Which solvable potential comes closest to the Cornell potential for bottom–charm mesons?

In the continuum in three dimensions, H = −0.4∇² + V(r), in GeV and GeV⁻¹, for a reduced mass of 1.25, with V(r) = −0.4/r + 0.2r. With n radial nodes, bound the levels (n = 0, ℓ = 0), (n = 0, ℓ = 1), (n = 0, ℓ = 2) and (n = 1, ℓ = 1) by pointwise comparison with solvable potentials. Errors, in brackets, are relative to the kinetic energy.

Bounds are rounded outwards (lower ones down, upper ones up). Errors and the gap come from the printed numbers.

Let U be V plus the centrifugal term. If U − W ≥ c everywhere, min–max puts each level above c plus W's level, and U − W ≤ c puts it below. Each c is proved in interval arithmetic, for rounded parameters. Only some of the forms tried are listed. On each side the last is the best, leaving aside any that barely improves on a simpler one. Errors are measured from the middle of the node count's interval.

For n = 0, ℓ = 0, U = −0.4/r + 0.2r, and a validated node count gives 0.2806 < E < 0.2807, with a kinetic energy near 0.333.
- The Coulomb form, W = 0.4[s(s − 1)/r² − b/r], has the level 0.4[−b²/(2n + 2s)²]. With s = 1 and b = 1.7: W = −0.68/r and U − W ≥ 0.4732, tightest at r ≈ 1.2. Adding 0.4[−(1.7/2)²] ≈ −0.2890 gives E ≥ 0.184 (29%).
- The Pöschl–Teller form, W = 0.4[α²s(s − 1)/sinh²(αr) − α²b(b + 1) sech²(αr)], has the level 0.4[−α²(b − s − 2n)²] if b > s + 2n. With α = 0.71, s = 0.77 and b = 1.76: W = −0.035710444/sinh²(0.71r) − 0.979486464 sech²(0.71r) and U − W ≥ 0.412, tightest at r ≈ 0.37 and 1.9. Adding 0.4[−(0.71·0.99)²] ≈ −0.1976 gives E ≥ 0.214 (20%).
- From below, the search found no gain from moving s away from 1 in the Coulomb form.
- The oscillator form, W = 0.4[s(s − 1)/r² + b²r²], has the level 0.4[b(4n + 2s + 1)]. With s = 1 and b = 0.483: W = 0.0933156r² and U − W ≤ −0.1643, tightest at r ≈ 1.8. Adding 0.4[0.483·3] ≈ 0.5796 gives E ≤ 0.416 (41%).
- The trigonometric Rosen–Morse form, W = 0.4[s(s − 1)α²/sin²(αr) − bα cot(αr)], has the level 0.4[−b²/(2n + 2s)² + α²(n + s)²] inside a wall at π/α. With α = 0.71, s = 1.08 and b = 1.42: W = 0.017421696/sin²(0.71r) − 0.40328 cot(0.71r) and U − W ≤ 0.2444, tightest at r ≈ 0.48 and 2.2. Adding 0.4[0.7668² − (1.42/2.16)²] ≈ 0.0623 gives E ≤ 0.307 (7.9%).
- From above, the search found no gain from moving s away from 1 in the oscillator form.
The gap is 28%. This is how far the two best curves lie from U:
r | 0.34 | 0.77 | 1.4 | 2.3 | 3.4
probability inside r | 2% | 15% | 48% | 85% | 98%
Pöschl–Teller, below | 0.005 | 0.067 | 0.024 | 0.019 | 0.182
trigonometric Rosen–Morse, above | 0.020 | 0.012 | 0.013 | 0.001 | 0.174

For n = 0, ℓ = 1, U = −0.4/r + 0.2r + 0.8/r², and a validated node count gives 0.67487 < E < 0.67488, with a kinetic energy near 0.346.
- Coulomb, with s = 2 and b = 3.55: W = 0.8/r² − 1.42/r and U − W ≥ 0.9033, tightest at r ≈ 2.3. Adding 0.4[−(3.55/4)²] ≈ −0.3151 gives E ≥ 0.588 (25%).
- Pöschl–Teller, with α = 0.25, s = 1.72 and b = 6.45: W = 0.03096/sinh²(0.25r) − 1.2013125 sech²(0.25r) and U − W ≥ 1.22514, tightest at r ≈ 1.4 and 3.3. Adding 0.4[−(0.25·4.73)²] ≈ −0.55932 gives E ≥ 0.6658 (2.6%).
- Oscillator, with s = 2 and b = 0.344: W = 0.8/r² + 0.0473344r² and U − W ≤ 0.0468, tightest at r ≈ 2.7. Adding 0.4[0.344·5] ≈ 0.6880 gives E ≤ 0.735 (17%).
- Trigonometric Rosen–Morse, with α = 0.41, s = 2.36 and b = 3.29: W = 0.215813504/sin²(0.41r) − 0.53956 cot(0.41r) and U − W ≤ 0.5054, tightest at r ≈ 1.4 and 3.3. Adding 0.4[0.9676² − (3.29/4.72)²] ≈ 0.1802 gives E ≤ 0.686 (3.2%).

For n = 0, ℓ = 2, U = −0.4/r + 0.2r + 2.4/r², and a validated node count gives 0.94338 < E < 0.94339, with a kinetic energy near 0.402.
- Coulomb, with s = 3 and b = 5.77: W = 2.4/r² − 2.308/r and U − W ≥ 1.2354, tightest at r ≈ 3.1. Adding 0.4[−(5.77/6)²] ≈ −0.3699 gives E ≥ 0.865 (19%).
- Pöschl–Teller, with α = 0.18, s = 2.7 and b = 10.3: W = 0.0594864/sinh²(0.18r) − 1.5084144 sech²(0.18r) and U − W ≥ 1.68747, tightest at r ≈ 4.1. Adding 0.4[−(0.18·7.6)²] ≈ −0.74857 gives E ≥ 0.9389 (1.1%).
- Oscillator, with s = 3 and b = 0.29: W = 2.4/r² + 0.03364r² and U − W ≤ 0.1737, tightest at r ≈ 3.5. Adding 0.4[0.29·7] ≈ 0.8120 gives E ≤ 0.986 (11%).
- Trigonometric Rosen–Morse, with α = 0.31, s = 3.6 and b = 5.44: W = 0.3597984/sin²(0.31r) − 0.67456 cot(0.31r) and U − W ≤ 0.67957, tightest at r ≈ 2.1 and 4.1. Adding 0.4[1.116² − (5.44/7.2)²] ≈ 0.26984 gives E ≤ 0.9495 (1.5%).

For n = 1, ℓ = 1, U = −0.4/r + 0.2r + 0.8/r², and a validated node count gives 1.0956 < E < 1.0957, with a kinetic energy near 0.459.
- Coulomb, with s = 2 and b = 5.79: W = 0.8/r² − 2.316/r and U − W ≥ 1.238, tightest at r ≈ 3.1. Adding 0.4[−(5.79/6)²] ≈ −0.3725 gives E ≥ 0.865 (50%).
- Pöschl–Teller, with α = 0.18, s = 1.67 and b = 10.9: W = 0.014500944/sinh²(0.18r) − 1.6810416 sech²(0.18r) and U − W ≥ 1.7567, tightest at r ≈ 1.4 and 5.0. Adding 0.4[−(0.18·7.23)²] ≈ −0.6775 gives E ≥ 1.079 (3.6%).
- Oscillator, with s = 2 and b = 0.257: W = 0.8/r² + 0.0264196r² and U − W ≤ 0.2788, tightest at r ≈ 4.2. Adding 0.4[0.257·9] ≈ 0.9252 gives E ≤ 1.204 (24%).
- Trigonometric Rosen–Morse, with α = 0.32, s = 2.62 and b = 4.82: W = 0.173850624/sin²(0.32r) − 0.61696 cot(0.32r) and U − W ≤ 0.7601, tightest at r ≈ 1.4 and 5.1. Adding 0.4[1.1584² − (4.82/7.24)²] ≈ 0.3595 gives E ≤ 1.120 (5.3%).

By these comparisons, the step from (n = 0, ℓ = 2) up to (n = 1, ℓ = 1) is between 0.129 and 0.182, which proves their order.